Quantum Max Cut on a 3-regular triangle-free graph with 10 vertices and 15 edges

On 10 qubits, hᵢⱼ = (1 − SWAPᵢⱼ)/2 projects on a singlet. Bound the top eigenvalue λ of Σ hᵢⱼ over the 15 edges 1–2, 1–6, 1–9, 2–3, 2–5, 3–4, 3–10, 4–5, 4–8, 5–6, 6–7, 7–8, 7–10, 8–9, 9–10.

Bounds are rounded outwards (lower ones down, upper ones up). Percentages come from the printed bounds, and the share of λ that the matching achieves is rounded down.

Any state's score bounds λ from below. A maximum cut, {1,3,5,8,10} | {2,4,6,7,9}, misses 3–10, 6–7, and scores 13/2 as a product state. Singlets on the matching 1–9, 2–5, 3–10, 4–8, 6–7 leave 1/4 on the other edges, and score 5 + 10/4 = 7.5.

From above, a star of d edges has Σh ≤ (d+1)/2, so the positive parts of 2⟨h⟩ − 1 form a fractional matching. Its dual, yᵢ + yⱼ ≥ 1 with y = 1/2 on every vertex, gives λ ≤ (15 + 5)/2 = 10.

Squares of Hermitian operators are nonnegative, and expand by h² = h and {hᵢⱼ, hᵢₖ} = (hᵢⱼ + hᵢₖ − hⱼₖ)/2. Images are under the 4 symmetries generated by (1 3)(4 6)(7 8)(9 10) and (1 4)(2 5)(3 6)(7 10)(8 9).
  (2 − (h₁,₂ + h₁,₆ + h₁,₉))² = 4 − 2(h₁,₂ + h₁,₆ + h₁,₉) − 0.5(h₂,₆ + h₂,₉ + h₆,₉), weight 1, 4 images
  (2 − (h₁,₂ + h₂,₃ + h₂,₅))² = 4 − 2(h₁,₂ + h₂,₃ + h₂,₅) − 0.5(h₁,₃ + h₁,₅ + h₃,₅), weight 1, 2 images
  (2 − (h₁,₉ + h₈,₉ + h₉,₁₀))² = 4 − 2(h₁,₉ + h₈,₉ + h₉,₁₀) − 0.5(h₁,₈ + h₁,₁₀ + h₈,₁₀), weight 1, 4 images
The weighted sum is ≥ 0, with constant 4×4 + 2×4 + 4×4 = 40. Dropping non-edges, each coefficient of −h should reach 4:
  1–2, 2–3, 4–5, 5–6: 2×2 = 4
  1–6, 3–4: 2×2 = 4
  1–9, 3–10, 4–8, 6–7: 2×2 = 4
  2–5: 2×2 = 4
  7–8, 9–10: 2×2 = 4
  7–10, 8–9: 2×2 = 4
So λ ≤ 40/4 = 10.

Diagonalization certifies 9.12063 ≤ λ ≤ 9.12064. Measured from the lower end, the stars are 9.6% off and these squares 9.6%. At level k of a hierarchy, a semidefinite program finds the best sum of squares of degree-k polynomials in Paulis or swaps:
  Pauli level 1 (15 moments): λ ≤ 13.0894, 44% off
  swap level 1 (193 moments): λ ≤ 9.3272, 2.3% off
  Pauli level 2 (193 moments, 0.1 s): λ ≤ 9.1678, 0.52% off
  swap level 1 plus products of two edges (724 moments, 0.7 s): λ ≤ 9.12064, <0.001% off

Uncertified ⟨h⟩ at swap level 1 (in brackets, the top eigenstate), for one edge of each symmetry class: 0.66 (0.66) on 1–2, 0.67 (0.73) on 1–6, 0.53 (0.41) on 1–9, 0.63 (0.63) on 2–5, 0.59 (0.58) on 7–8, 0.73 (0.80) on 7–10.

Total spin 5 scores 0. For each lower total spin S, the top eigenvalue, and its bound from swap level 1 with ⟨hS²⟩ = S(S+1)⟨h⟩ imposed:
  S = 4, irrep [9,1], dimension 10 − 1 = 9: x/2 ≈ 2.809, where x² − 9x + 19 = 0; bound 2.892
  S = 3, irrep [8,2], dimension 45 − 10 = 35: 5.254; bound 5.527
  S = 2, irrep [7,3], dimension 120 − 45 = 75: 7.094; bound 7.513
  S = 1, irrep [6,4], dimension 210 − 120 = 90: 8.458; bound 8.789
  S = 0, irrep [5,5], dimension 252 − 210 = 42: 9.121; bound 9.299
Only S = 0 has a bound reaching λ.

By the printed squares alone, the matching achieves 7.5/10 ≥ 75.0% of λ.